A lower bound from overlapping impurity models for a 12-site piece of the triangular lattice in the Hubbard model

The sites, with one orbital each, lie on a triangular grid:

   1
 2   3   4   5
       6   7   8   9
        10      11  12

The 19 nearest-neighbour bonds are 1–2–3–4–5, 6–7–8–9, 11–12, 1–3, 3–6, 4–6, 4–7, 5–7, 5–8, 6–10, 7–10, 8–11, 9–11 and 9–12. The Hamiltonian is H = −t Σ hᵢⱼ + U Σ nᵢ↑nᵢ↓, where hᵢⱼ = Σσ (c†ᵢσ cⱼσ + h.c.) hops along a bond. Here t = 1 and U = 3, so energies are in units of t.

We bound E₀, the lowest energy of this finite lattice model with 11 electrons, by writing H as small impurity models plus free electrons.

Bounds are rounded outwards (lower ones down, upper ones up). Gaps and their percentages come from the printed numbers.

The one-electron levels are −3.588, −2.594, −1.904, −0.862, −0.278, 0.504, 1 (twice), 1.363, 1.455, 1.730 and 2.175, so 11 free electrons leave an open shell, with one in the orbital at 0.504. The best determinant found gives −10.588 and a Lanczos vector of spin 1/2 over 731,808 determinants gives E₀ ≤ −11.879. The difference, 1.291, serves as the correlation energy.

Let P be the spin-summed density matrix of free electrons at a temperature τ. For τ = 1, the best of seven tried for single sites, the chemical potential is −0.06 and the occupations, each rounded from its full value, are 1.94, 1.85, 1.73, 1.38, 1.11, 0.73, 0.52 (×2), 0.39, 0.36, 0.29 and 0.19. In P, site i is tied to just one other orbital, its bath fᵢ ∝ Σ Pᵢⱼcⱼ over j ≠ i. Since 3n↑n↓ = 1.5(n − 1)² + 1.5(n − 1), we take from H, for each site, the two-orbital piece 1.5(nᵢ − 1)² − vΣσ(c†ᵢσfᵢσ + h.c.) + a(nᵢ − 1) + b(Σσ f†ᵢσfᵢσ − 1), with fᵢ normalized. What remains has no interaction, and the lowest energies of all the parts add up to a lower bound, although the fᵢ overlap. A piece's lowest energy is taken over all electron numbers. Below, fᵢ is row i of 100P, rounded and without its smallest entries, for the first of the equivalent sites; v, a and b are tuned; and the slack is the piece's mean in the symmetry-averaged trial state less its bound.

sites | fᵢ ∝ | v | a | b | energy ≥ | slack
1, 2 | 42c₂ + 37c₃ − 3c₄ − 3c₆ − 3c₇ − 2c₁₀ | 0.52 | 0.11 | −0.43 | −0.5629 | 0.068
3 | 37c₁ + 37c₂ + 33c₄ + 33c₆ − 5c₈ − 4c₅ − 4c₇ − 4c₁₀ | 0.63 | −0.05 | −0.57 | −0.7504 | 0.135
4 | 33c₃ + 33c₅ + 32c₆ + 29c₇ − 6c₁₀ − 3c₁ − 3c₂ − 3c₈ − 3c₉ − 3c₁₁ | 0.69 | −0.19 | −0.62 | −0.8417 | 0.124
5 | 35c₈ + 34c₇ + 33c₄ − 7c₆ − 7c₁₀ − 4c₃ − 4c₁₂ − 3c₉ − 3c₁₁ | 0.52 | −0.15 | −0.4 | −0.5429 | 0.121
6 | 37c₁₀ + 33c₃ + 32c₄ + 31c₇ − 7c₅ − 6c₈ − 3c₁ − 3c₂ | 0.65 | −0.16 | −0.58 | −0.7794 | 0.117
7 | 35c₁₀ + 34c₅ + 31c₆ + 31c₈ + 29c₄ − 4c₃ − 4c₁₂ − 3c₁ − 3c₂ − 2c₉ − 2c₁₁ | 0.7 | −0.05 | −0.68 | −0.8895 | 0.111
8 | 35c₅ + 33c₉ + 33c₁₁ + 31c₇ − 6c₆ − 5c₃ − 3c₄ − 3c₁₂ − 2c₁₀ | 0.63 | −0.16 | −0.54 | −0.7324 | 0.166
9, 11 | 38c₁₁ + 37c₁₂ + 33c₈ − 3c₄ − 3c₅ − 2c₇ | 0.58 | 0.12 | −0.5 | −0.6739 | 0.132
10 | 37c₆ + 35c₇ − 7c₅ − 6c₄ − 4c₃ − 2c₁ − 2c₂ − 2c₈ | 0.48 | −0.19 | −0.2 | −0.4683 | 0.113
12 | 37c₉ + 37c₁₁ − 4c₅ − 4c₇ − 3c₈ | 0.45 | −0.2 | −0.3 | −0.4225 | 0.125

The 12 pieces add up to at least −7.9007. H's one-body matrix less theirs has eigenvalues e = −0.206, 0.095, 0.315, 0.353, 0.359, 0.360, 0.363, 0.366, 0.808, 0.917, 1.149 and 1.561, and the remainder is Σ e(n − 1) over those orbitals, plus (U/2)(11 − 12) = −1.5. With 11 electrons Σ e(n − 1) is at least −4.248, so E₀ ≥ −1.5 − 4.248 − 7.9007 = −13.6487. The 12 pieces' slacks add up to 1.412, which is 80% of the 1.7697 between this and the upper bound.

With P unrounded, τ sets how far the baths reach. A piece can also be a bond with its baths (orthogonalized to it and each other), any one-body terms and tuned shares of U. Each bound is found and verified in about 0.2 s for sites and 1.7 s for bonds, and gaps are shares of the correlation energy.

τ | neighbours' share of Σ Pᵢⱼ², i ≠ j | E₀ ≥ from 12 sites | gap | E₀ ≥ from 19 bonds | gap
0.1 | 86% | −14.013 | 165% | −12.859 | 76%
0.2 | 87% | −13.987 | 163% | −12.852 | 75%
0.3 | 88% | −13.912 | 157% | −12.817 | 73%
0.5 | 93% | −13.732 | 144% | −12.761 | 68%
0.7 | 96% | −13.638 | 136% | −12.722 | 65%
1 | 98% | −13.577 | 132% | −12.699 | 64%
2 | 99.8% | −13.667 | 138% | −12.747 | 67%

Without baths, the bounds and gaps are −17.853 (463%) for sites, −16.458 (355%) for bonds, −14.121 (174%) for triples and −13.021 (88%) for connected sets of four. At best, −12.699 ≤ E₀ ≤ −11.879. At other U, the best of those temperatures give:

U | best determinant | E₀ ≤ | τ | E₀ ≥ from sites | gap | τ | E₀ ≥ from bonds | gap
0.5 | −16.6805 | −16.7185 | 0.5 | −16.9680 | 657% | 0.1 | −16.8009 | 217%
1 | −15.424 | −15.576 | 0.5 | −16.071 | 326% | 0.2 | −15.787 | 139%
2 | −12.951 | −13.558 | 1 | −14.635 | 177% | 0.7 | −14.074 | 85%
4 | −8.757 | −10.517 | 1 | −12.795 | 129% | 2 | −11.614 | 62%
8 | −5.602 | −7.410 | 2 | −11.022 | 200% | 2 | −9.137 | 96%